Order of two Bloch levels at X in a tetragonal lattice with space group P422

A particle in the infinite continuum has H = −∇² + V, with

V = −0.5 C₁ − 0.2 C₂ + 0.2 C₃
C₁ = cos z
C₂ = cos x + cos y
C₃ = sin 2x sin y sin z − sin x sin 2y sin z

The coordinates are the phases bᵢ·r of the cell's reciprocal basis, so ∇² = ∂x² + ∂y² + 0.75∂z², with energies in units of ħ²b₁²/2m. Reciprocal vectors G = (h, j, l) have integer entries, and |G|² = h² + j² + 0.75l².

At Bloch vector k = (1/2, 0, 0), sector A is even under (x, y, z) → (−x, −y, z) and (−x, y, −z). Sector B is odd under (−x, −y, z) and (−x, y, −z). Bound their lowest levels, E_A and E_B, and Δ = E_B − E_A.

Bounds are rounded outwards (lower ones down, upper ones up). Percentages, and bounds on Δ for this V, come from the printed numbers.

Term by term V ≥ −(0.5×1 + 0.2×2 + 0.2×2) = −1.3, and subdividing the cell proves V ≥ v = −0.901.

Sector A has symmetrized waves of kinetic energy 0.25, 1, 1.25, …, of which 15 are needed.

function | kinetic energy t | mean square
f₁ = cos(x/2) | 0.25 | 1/2
f₂ = cos(x/2) cos z | 1 | 1/4
f₃ = cos(x/2) cos y | 1.25 | 1/4
f₄ = cos(x/2) cos y cos z | 2 | 1/8
f₅ = cos(3x/2) | 2.25 | 1/2
f₆ = cos(3x/2) cos z | 3 | 1/4
f₇ = cos(x/2) cos 2z | 3.25 | 1/4
f₈ = sin(3x/2) sin y sin z | 4 | 1/8
f₉ = sin(x/2) sin 2y sin z | 5 | 1/8
f₁₀ = sin(3x/2) sin y sin 2z | 6.25 | 1/8
f₁₁ = sin(3x/2) sin 2y sin z | 7 | 1/8
f₁₂ = sin(x/2) sin 2y sin 2z | 7.25 | 1/8
f₁₃ = sin(5x/2) sin y sin z | 8 | 1/8
f₁₄ = sin(3x/2) sin 2y sin 2z | 9.25 | 1/8
f₁₅ = sin(5x/2) sin y sin 2z | 10.25 | 1/8

C₁f₁ = f₂
C₂f₁ = (1/2) f₁ + f₃ + (1/2) f₅
C₃f₁ = (1/2) f₈ − (1/2) f₉ − (1/2) f₁₁ + (1/2) f₁₃
Vf₁ = −0.1 f₁ − 0.5 f₂ − 0.2 f₃ − 0.1 f₅ + 0.1 f₈ − 0.1 f₉ − 0.1 f₁₁ + 0.1 f₁₃
C₁f₂ = (1/2) f₁ + (1/2) f₇
C₂f₂ = (1/2) f₂ + f₄ + (1/2) f₆
C₃f₂ = (1/4) f₁₀ − (1/4) f₁₂ − (1/4) f₁₄ + (1/4) f₁₅
Vf₂ = −0.25 f₁ − 0.1 f₂ − 0.2 f₄ − 0.1 f₆ − 0.25 f₇ + 0.05 f₁₀ − 0.05 f₁₂ − 0.05 f₁₄ + 0.05 f₁₅

So f₁ has energy θ = 0.25 − 0.1 = 0.15, and squared couplings (after normalization) w₂ = 0.5²/2 = 0.125, w₃ = 0.2²/2 = 0.02, w₅ = 0.1² = 0.01, w₈ = 0.1²/4 = 0.0025, w₉ = 0.1²/4 = 0.0025, w₁₁ = 0.1²/4 = 0.0025 and w₁₃ = 0.1²/4 = 0.0025. Orthogonal to f₁ and f₂, H ≥ t + v ≥ 1.25 − 0.901 = 0.349. So E = −0.049 is a lower bound if the Schur complement of H − E on f₁ and f₂ is nonnegative. Each other function lowers that by at most the product of its couplings over t + v − E, which leaves 1/2 × [[a, b], [b, c]], with
a = 0.199 − 0.02/0.398 − 0.01/1.398 − 0.0025/3.148 − 0.0025/4.148 − 0.0025/6.148 − 0.0025/7.148 ≥ 0.1394
c = 0.4745 − 0.01/1.148 − 0.005/2.148 − 0.03125/2.398 − 0.000625/5.398 − 0.000625/6.398 − 0.000625/8.398 − 0.000625/9.398 ≥ 0.45
b = −0.25
As a > 0 and ac ≥ b², E_A ≥ −0.049. From above, f₁ + u f₂ has energy (0.15 − 0.5 u + 0.45 u²)/(1 + 0.5 u²), and u = 0.56 gives E_A ≤ 0.010.

Sector B starts at t = 0.25, 1, 1.25, …, of which 15 are needed.

function | t | mean square
g₁ = sin(x/2) | 0.25 | 1/2
g₂ = sin(x/2) cos z | 1 | 1/4
g₃ = sin(x/2) cos y | 1.25 | 1/4
g₄ = sin(x/2) cos y cos z | 2 | 1/8
g₅ = sin(3x/2) | 2.25 | 1/2
g₆ = sin(3x/2) cos z | 3 | 1/4
g₇ = sin(x/2) cos 2z | 3.25 | 1/4
g₈ = cos(3x/2) sin y sin z | 4 | 1/8
g₉ = cos(x/2) sin 2y sin z | 5 | 1/8
g₁₀ = cos(3x/2) sin y sin 2z | 6.25 | 1/8
g₁₁ = cos(3x/2) sin 2y sin z | 7 | 1/8
g₁₂ = cos(x/2) sin 2y sin 2z | 7.25 | 1/8
g₁₃ = cos(5x/2) sin y sin z | 8 | 1/8
g₁₄ = cos(3x/2) sin 2y sin 2z | 9.25 | 1/8
g₁₅ = cos(5x/2) sin y sin 2z | 10.25 | 1/8

C₁g₁ = g₂
C₂g₁ = −(1/2) g₁ + g₃ + (1/2) g₅
C₃g₁ = (1/2) g₈ − (1/2) g₉ + (1/2) g₁₁ − (1/2) g₁₃
Vg₁ = 0.1 g₁ − 0.5 g₂ − 0.2 g₃ − 0.1 g₅ + 0.1 g₈ − 0.1 g₉ + 0.1 g₁₁ − 0.1 g₁₃
C₁g₂ = (1/2) g₁ + (1/2) g₇
C₂g₂ = −(1/2) g₂ + g₄ + (1/2) g₆
C₃g₂ = (1/4) g₁₀ − (1/4) g₁₂ + (1/4) g₁₄ − (1/4) g₁₅
Vg₂ = −0.25 g₁ + 0.1 g₂ − 0.2 g₄ − 0.1 g₆ − 0.25 g₇ + 0.05 g₁₀ − 0.05 g₁₂ + 0.05 g₁₄ − 0.05 g₁₅

Here θ = 0.25 + 0.1 = 0.35, and w₂ = 0.5²/2 = 0.125, w₃ = 0.2²/2 = 0.02, w₅ = 0.1² = 0.01, w₈ = 0.1²/4 = 0.0025, w₉ = 0.1²/4 = 0.0025, w₁₁ = 0.1²/4 = 0.0025 and w₁₃ = 0.1²/4 = 0.0025. Keeping g₁ and g₂, with E = 0.118 below 1.25 − 0.901:
a = 0.232 − 0.02/0.231 − 0.01/1.231 − 0.0025/2.981 − 0.0025/3.981 − 0.0025/5.981 − 0.0025/6.981 ≥ 0.135
c = 0.491 − 0.01/0.981 − 0.005/1.981 − 0.03125/2.231 − 0.000625/5.231 − 0.000625/6.231 − 0.000625/8.231 − 0.000625/9.231 ≥ 0.4639
b = −0.25
As a > 0 and ac ≥ b², E_B ≥ 0.118. From above, g₁ + u g₂ has energy (0.35 − 0.5 u + 0.55 u²)/(1 + 0.5 u²), and u = 0.56 gives E_B ≤ 0.210.

So far 0.108 ≤ Δ ≤ 0.259, which already puts A lower. Now let P project on a sector's n functions of least kinetic energy, listed above or not. Ritz's upper bound ignores the rest. Schur's lower bound keeps the couplings to them, but lowers V to −0.901 among them. Aronszajn's lowers W = V + 0.901 ≥ 0 to WP(PWP)⁻¹PW, and also bounds the second level, which Temple's inequality needs.

sector | n | Ritz (upper) | Schur | Aronszajn | Temple | (upper − best lower)/splitting | time
A | 1 | 0.15 | −0.25 | −0.17 | −0.91 | 161% | 4 ms
A | 3 | −0.005 | −0.026 | −0.024 | −0.046 | 9.5% | 4 ms
A | 7 | −0.0146 | −0.0202 | −0.0200 | −0.0320 | 2.7% | 5 ms
A | 16 | −0.01830 | −0.01900 | −0.01900 | −0.02289 | 0.35% | 6 ms
A | 37 | −0.018894 | −0.018925 | −0.018925 | −0.019182 | 0.016% | 10 ms
A | 85 | −0.01892203 | −0.01892211 | −0.01892211 | −0.01892328 | 4.0×10⁻⁵% | 26 ms
B | 1 | 0.35 | −0.17 | −0.09 | no bound | 221% | 3 ms
B | 3 | 0.195 | 0.170 | 0.172 | 0.145 | 12% | 3 ms
B | 7 | 0.1849 | 0.1783 | 0.1785 | 0.1651 | 3.2% | 3 ms
B | 16 | 0.18086 | 0.17999 | 0.17999 | 0.17542 | 0.44% | 4 ms
B | 37 | 0.180121 | 0.180089 | 0.180090 | 0.179833 | 0.016% | 8 ms
B | 85 | 0.18009242 | 0.18009232 | 0.18009232 | 0.18009079 | 5.0×10⁻⁵% | 23 ms

Hence 0.19901435 ≤ Δ ≤ 0.19901453, and A is lower. Among all the levels at this k (uncertified), E_A is band 1 and E_B is band 2.

First-order perturbation theory gives Δ = 0.2. Second order gives 0.15 − 0.125/0.75 − 0.02/1 − 0.01/2 − 0.0025/3.75 − 0.0025/4.75 − 0.0025/6.75 − 0.0025/7.75 ≈ −0.0436 for A, which is provably too low, by about 12% of |Δ|. For B it gives 0.35 − 0.125/0.75 − 0.02/1 − 0.01/2 − 0.0025/3.75 − 0.0025/4.75 − 0.0025/6.75 − 0.0025/7.75 ≈ 0.1564, which is provably too low, by about 12% of |Δ|.

By Hellmann–Feynman, ⟨C⟩ is a level's slope in that term's amplitude. The means in the converged states are uncertified, and the last column is proved.

term | mean in f₁ | in state A | in g₁ | in state B | Δ without the term
C₁ | 0 | 0.50 | 0 | 0.50 | [0.198, 0.199]
C₂ | 1/2 | 0.74 | −1/2 | −0.25 | [−0.000001, 0.000001]
C₃ | 0 | −0.01 | 0 | −0.02 | [0.199, 0.200]